Sharing out the kinetic energy in H₇⁶⁺ as a centred pentagonal pyramid

Nucleus 1 (charge 1) is at (0,0,0); nuclei 2–6 (charge 1) are at height z = 0, 2.5 from the z axis, at azimuths 0°, 72°, …, 288°; nucleus 7 (charge 1) is at (0,0,2.5). They are held fixed. An electron in ℝ³, at distances r₁, …, r₇ from them, has H = −½Δ − 1/r₁ − … − 1/r₇ in atomic units. How well do fragments of fewer than 7 nuclei bound its ground energy E from below?

Bounds are rounded outwards (lower ones down, upper ones up). Gaps, and the percentages of them closed, come from the printed bounds.

The point group C₅v makes the sites within {2–6} equivalent. The distances are
site | to 1 | to 2 | to 3 | to 4 | to 5 | to 6 | to 7
1 | 0 | 2.5 | 2.5 | 2.5 | 2.5 | 2.5 | 2.5
2 | 2.5 | 0 | 2.94 | 4.76 | 4.76 | 2.94 | 3.54
7 | 2.5 | 3.54 | 3.54 | 3.54 | 3.54 | 3.54 | 0

If H is an average of Hamiltonians with charges on fewer sites, E is at least the average of their ground energies, since H's ground state is a trial state for each of these fragments. If each fragment's weight is shared among its images under C₅v, it's enough to match the total charges 1 on {1}, 5 on {2–6} and 1 on {7}. Single atoms do best with charge 7 each and the weights 1/7, 5/7 and 1/7, which gives E ≥ −24.5. For more sites, a search with linear programs picks weights, and charges in steps of 0.5. Beyond pairs it skips some sets of sites, favouring the most spread out. Pairs are certified in spheroidal coordinates, larger fragments by Birman–Schwinger.

With nearest-neighbour pairs:
−½Δ − 2/r₁ − 6/r₂ (sites 2.5 apart) ≥ −18.81, weight 1/2
−½Δ − 6/r₂ ≥ −18, weight 1/3
−½Δ − 6/r₇ ≥ −18, weight 1/6
The charges add up: (1/2)(2) = 1 on {1}; (1/2)(6) + (1/3)(6) = 5 on {2–6}; (1/6)(6) = 1 on {7}. So E ≥ −(1/2)(18.81) − (1/3)(18) − (1/6)(18) ≥ −18.41.

With all pairs:
−½Δ − 3.5/r₁ − 3.5/r₇ (sites 2.5 apart) ≥ −7.55, weight 2/7
−½Δ − 3.5/r₂ − 3.5/r₄ (sites 4.76 apart) ≥ −6.87, weight 5/7
The charges add up: (2/7)(3.5) = 1 on {1}; (5/7)(7) = 5 on {2–6}; (2/7)(3.5) = 1 on {7}. So E ≥ −(2/7)(7.55) − (5/7)(6.87) ≥ −7.07.

With triples:
−½Δ − 2.5/r₁ − 2.5/r₂ − 2.5/r₄ (sites 2.5, 2.5, 4.76 apart) ≥ −5.16, weight 2/5
−½Δ − 2.5/r₂ − 2.5/r₃ − 2.5/r₅ (sites 2.94, 4.76, 4.76 apart) ≥ −4.59, weight 2/15
−½Δ − 2/r₂ − 2/r₄ − 2/r₇ (sites 4.76, 3.54, 3.54 apart) ≥ −3.17, weight 1/3
−½Δ − 2.5/r₂ − 2.5/r₄ − 2.5/r₇ ≥ −4.59, weight 2/15
The charges add up: (2/5)(2.5) = 1 on {1}; (2/5)(5) + (2/15)(7.5) + (1/3)(4) + (2/15)(5) = 5 on {2–6}; (1/3)(2) + (2/15)(2.5) = 1 on {7}. So E ≥ −(2/5)(5.16) − (2/15)(4.59) − (1/3)(3.17) − (2/15)(4.59) ≥ −4.35.

With quadruples:
−½Δ − 2/r₁ − 2/r₂ − 2/r₃ − 2/r₅ (sites 2.5, 2.5, 2.5, 2.94, 4.76, 4.76 apart) ≥ −4.45, weight 5/13
−½Δ − 1.5/r₁ − 2/r₂ − 2/r₄ − 2/r₇ (sites 2.5, 2.5, 2.5, 4.76, 3.54, 3.54 apart) ≥ −3.86, weight 2/13
−½Δ − 1.5/r₂ − 1.5/r₃ − 1.5/r₅ − 1.5/r₇ (sites 2.94, 4.76, 3.54, 4.76, 3.54, 3.54 apart) ≥ −2.54, weight 6/13
The charges add up: (5/13)(2) + (2/13)(1.5) = 1 on {1}; (5/13)(6) + (2/13)(4) + (6/13)(4.5) = 5 on {2–6}; (2/13)(2) + (6/13)(1.5) = 1 on {7}. So E ≥ −(5/13)(4.45) − (2/13)(3.86) − (6/13)(2.54) ≥ −3.48.

All 7 nuclei together, with 16 Sturmian shells each, give −2.9161 ≤ E ≤ −2.9133 in 2.7 s. Gaps are measured from −2.9133.
fragments | site sets tried | lower | gap/(−E) | previous gap closed | added time
atoms | 3 | −24.5 | 741% | – | –
nearest-neighbour pairs | 2 | −18.41 | 532% | 28% | 0.4 s
all pairs | 5 | −7.07 | 143% | 73% | 0.2 s
triples | 7 | −4.35 | 49% | 65% | 14 s
quadruples | 6 | −3.48 | 19% | 61% | 14 s

By weight, the chosen pairs are 4.11 apart, against 3.39 over all 21 pairs. Searching again without one pair and its equivalents takes −7.07 to −7.34 for {2,4} and −7.14 for {1,7}. The pair bound lets each fragment choose its own state, with these uncertified moments:
state | ⟨−½Δ⟩ | ⟨1/r⟩ at 1 | ⟨1/r⟩ at 2–6 | ⟨1/r⟩ at 7
{1,7}, charges 3.5, 3.5 | 6.03 | 1.94 | – | 1.94
{2,4}, charges 3.5, 3.5 | 6.12 | – | 1.86 | –
all 7 | 0.58 | 1.02 | 0.407 | 0.437
On average they pay 6.09 of kinetic energy for 13.2 of attraction, where the real state pays 0.58 for 3.5.

The nuclei repel by at least 6.566, so the −4.35 from triples, unlike the atoms' bound, puts this geometry above −0.5, the energy of hydrogen and 6 distant bare nuclei.